Local energies of the spin-½ XXZ J₁–J₂ chain with a field along z

Each site n ∈ ℤ has a spin Sₙ of length ½ (ħ = 1), and

H = Σₙ [SˣₙSˣₙ₊₁ + SʸₙSʸₙ₊₁ + 2 (SᶻₙSᶻₙ₊₁ + SˣₙSˣₙ₊₂ + SʸₙSʸₙ₊₂) + 4 SᶻₙSᶻₙ₊₂ − 0.25 Sᶻₙ].

Bound the ground-state energy per site, e, by Barta's inequality with Jastrow functions.

Bounds are rounded outwards (lower ones down, upper ones up), but a fraction's decimal after ≈ is rounded to the nearest. Gaps come from the printed bounds.

No pattern of turns by π about z, repeating every one or two sites, makes all off-diagonal elements negative. So replace each by minus its size, which gives an energy e′ ≤ e. The gaps below include e − e′. The ground state is then nonnegative, so for any ψ > 0, e′ is an average of the local energy Hψ/ψ per site over configurations, and at least its minimum.

For ψ = 1 the local energy is 1.375 on the repeated pattern ↑, 1.625 on ↓, 0 on ↑↓, −37/24 on ↑↑↓, −35/24 on ↑↓↓ and −2.25 on ↑↑↓↓, and a search of all patterns finds nothing lower than −2.25.

For ψ = Πₙ u^(2 SᶻₙSᶻₙ₊₁) v^(2 SᶻₙSᶻₙ₊₂), lowering Sᶻₙ and raising Sᶻₙ₊₁ multiplies ψ by u^(−2Sᶻₙ₋₁ + 2Sᶻₙ₊₂) v^(−2Sᶻₙ₋₂ + 2Sᶻₙ₋₁ − 2Sᶻₙ₊₂ + 2Sᶻₙ₊₃); lowering Sᶻₙ and raising Sᶻₙ₊₂, by u^(−2Sᶻₙ₋₁ + 2Sᶻₙ₊₃) v^(−2Sᶻₙ₋₂ + 2Sᶻₙ₊₄) (with the values before the move).

pattern | local energy | at u = 6/7, v = 2/3
↑ | 1.375 | 1.3750
↓ | 1.625 | 1.6250
↑↓ | 0.5 − 0.5u²v⁻⁴ | −1.3597
↑↑↓ | −13/24 − (1/3)v² − (2/3)u² | −1.1796
↑↑↓↓ | −1 − 0.25u⁻²v⁴ − v² | −1.5117
↑↑↑↑↓↓↓↓ | 0.25 − 0.5u⁻²v⁻² − 0.125u⁻² | −1.4514

Each piece of the local energy depends on at most seven consecutive spins, so a configuration is a path through overlapping words, and the lowest is a cycle. The table shows a few, including the lowest from a search of them all, the pattern ↑↑↓↓, so e ≥ −1102/729 ≈ −1.5117.

A matrix-product state of bond dimension 32 gives e ≤ −1.245. Each row below optimizes one factor for every product of z components of its type, but for the conserved total, whose factor affects only ⟨H⟩. The factors printed above were simplified, so a row of the same type can do better. A gap is the distance to −1.245 as a fraction of |e| ≈ 1.245.

products | factors | e ≥ | gap | some lowest patterns | time
pairs, distance ≤ 1 | 1 | −2.133 | 71% | ↑↑↓, ↑↑↓↓ | 0.01 s
pairs, distance ≤ 2 | 2 | −1.494 | 20% | ↑↓, ↑↑↓↓, ↑↑↑↑↓↓↓↓ | 0.01 s
pairs, distance ≤ 3 | 3 | −1.486 | 19% | ↑↓, ↑↑↓↓, ↑↑↑↑↓↓↓↓ | 0.01 s
pairs, distance ≤ 4 | 4 | −1.486 | 19% | ↑↓, ↑↑↓↓, ↑↑↑↑↓↓↓ | 0.03 s
pairs, distance ≤ 5 | 5 | −1.486 | 19% | ↑↓, ↑↑↓↓, ↑↑↑↑↓↓↓ | 0.08 s
pairs, distance ≤ 6 | 6 | −1.433 | 15% | ↑↓, ↑↑↓↓, ↑↑↑↑↓↓↓↓ | 0.4 s
degree ≤ 4, distance ≤ 4 | 14 | −1.458 | 17% | ↑↓, ↑↑↓↓, ↑↑↑↑↓↓↓↓ | 0.1 s
degree ≤ 4, distance ≤ 5 | 25 | −1.441 | 16% | ↑↑↓↓, ↑↑↑↑↓↓↓↓, ↑↑↑↓↓↑↓↓ | 0.6 s

So local energies and that state give −1.433 ≤ e ≤ −1.245. The lower bound comes from the optimized factors of the row “pairs, distance ≤ 6”, by a separate certificate that is not printed. For comparison, locally translation-invariant density matrices on seven spins give e ≥ −1.373 (0.1 s), a gap of 0.128, which is 1.5 times narrower than the 0.188 of local energies. Altogether, with those density matrices, −1.373 ≤ e ≤ −1.245.